Consistent marginals for the spin-(½, 3/2, 3/2) Heisenberg distorted diamond chain

Each cell n ∈ ℤ has spins aₙ, bₙ and cₙ of lengths ½, 3/2 and 3/2 (ħ = 1), and

H = Σₙ [aₙ·bₙ + cₙ·aₙ₊₁ − 0.5 bₙ·cₙ + 0.5 (aₙ·cₙ + bₙ·aₙ₊₁)].

Bound the ground-state energy per cell, e, by requiring a cluster's density matrix to look translation invariant.

Gaps and percentages come from the printed, rounded numbers, unless stated otherwise.

On the consecutive sites a₁, b₁, c₁, a₂, b₂, c₂ (written a₁…c₂), sharing each term equally among its copies gives

K = (1/2) (a₁·b₁ + a₂·b₂ + b₁·a₂) + c₁·a₂ − (1/4) (b₁·c₁ + b₂·c₂) + (1/4) (a₁·c₁ + a₂·c₂),

whose translates add up to H. The lowest sectors of K begin at −3.420 for total spin 3 (37 multiplets), −3.660 for 4 (25) and −3.9083 for 5 (13). So e ≥ −3.909 (bounds are verified and rounded outwards). Averaged over translations, the true state has the same reduced density matrix (marginal) on a₁b₁c₁ and a₂b₂c₂, and minimizing ⟨K⟩ under that condition raises the bound to −3.783. To see what matters, each row below requires one more operator to have the same mean on all its copies in the cluster. Each was picked for its gain and simplicity, from up to 13 tried at that step.

operator | copies' means in the previous optimal density matrix | e ≥ | part of the full gain so far | lost if only this row is dropped (from unrounded values)
{aₙ·bₙ, bₙ·cₙ} (anticommutator) | −4.60, −3.44 | −3.794 | 91% | 2%
aₙ·cₙ | −0.88, −0.78 | −3.789 | 95% | 6%
aₙ·bₙ | −0.934, −0.927 | −3.784 | 99% | 4%

The multipliers of these conditions add terms that cancel between translates. Rounded, they give the certificate

K′ = −0.6 a₁·b₁ + 1.6 a₂·b₂ + c₁·a₂ − 0.25 b₁·c₁ − 0.25 b₂·c₂ − 0.3 a₁·c₁ + 0.8 a₂·c₂ + 0.5 b₁·a₂ + 0.2 {a₁·b₁, b₁·c₁} − 0.2 {a₂·b₂, b₂·c₂}.

The lowest sectors of K′ begin at −3.698 for total spin 4, −3.785 for 5 and −3.789 for 6. So e ≥ −3.789. The last row's −3.784 uses the multipliers before rounding, and the full −3.783 uses all the conditions, in separate certificates.

Matrix-product states of bond dimension χ give e ≤ −3.727 (χ = 2) and −3.7714 (χ = 4 to 32). The best product state found has −3.3750, so the correlation energy is about 0.3964. The table's three lower bounds impose no condition, equal means for the terms of H, and equal marginals. The gap from the third to −3.7714 is given relative to the correlation energy.

best cluster tried of each length | states | no condition | terms of H | marginals | gap | time
a₁…a₂ | 64 | −4.184 | −4.184 | −4.184 | 104% | 0.5 s
b₁…c₂ | 512 | −3.789 | −3.789 | −3.789 | 4.4% | 0.2 s
a₁…c₂ | 1024 | −3.909 | −3.783 | −3.783 | 2.9% | 0.3 s
b₁…b₃ | 4096 | −3.819 | −3.782 | −3.7768 | 1.4% | 1 s
a₁…b₃ | 8192 | −3.878 | −3.782 | −3.7737 | 0.58% | 6 s

Hence −3.7737 ≤ e ≤ −3.7714. The lower bound comes from the marginals on a₁…b₃, by a separate certificate that is not printed. On a₁…b₃, operators outside H close 78% of the gap left at −3.782.

uncertified mean | optimum on 6 spins | on 8 | trial state
aₙ·bₙ | −0.932 | −0.931 | −0.931
cₙ·aₙ₊₁ | −0.932 | −0.931 | −0.931
bₙ·cₙ | 2.235 | 2.234 | 2.234
aₙ·cₙ | −0.801 | −0.796 | −0.792
bₙ·aₙ₊₁ | −0.801 | −0.794 | −0.792
{aₙ·bₙ, bₙ·cₙ} | −3.995 | −3.986 | −3.981

With coefficient g on O = aₙ·cₙ + bₙ·aₙ₊₁, equal marginals within a₁…b₃ and freshly optimized trial states with χ ≤ 16 give:

g | e ≥ | e ≤ | product state | gap | ⟨O⟩ at the optimum | in the trial state
0.25 | −3.39174 | −3.39082 | −3.00000 | 0.24% | −1.458 | −1.453
0.5 | −3.7737 | −3.7714 | −3.3750 | 0.58% | −1.590 | −1.584
0.75 | −4.1833 | −4.1794 | −3.7500 | 0.91% | −1.681 | −1.675
1 | −4.6122 | −4.6068 | −4.1250 | 1.1% | −1.746 | −1.741
1.5 | −5.5082 | −5.5005 | −4.8750 | 1.2% | −1.830 | −1.826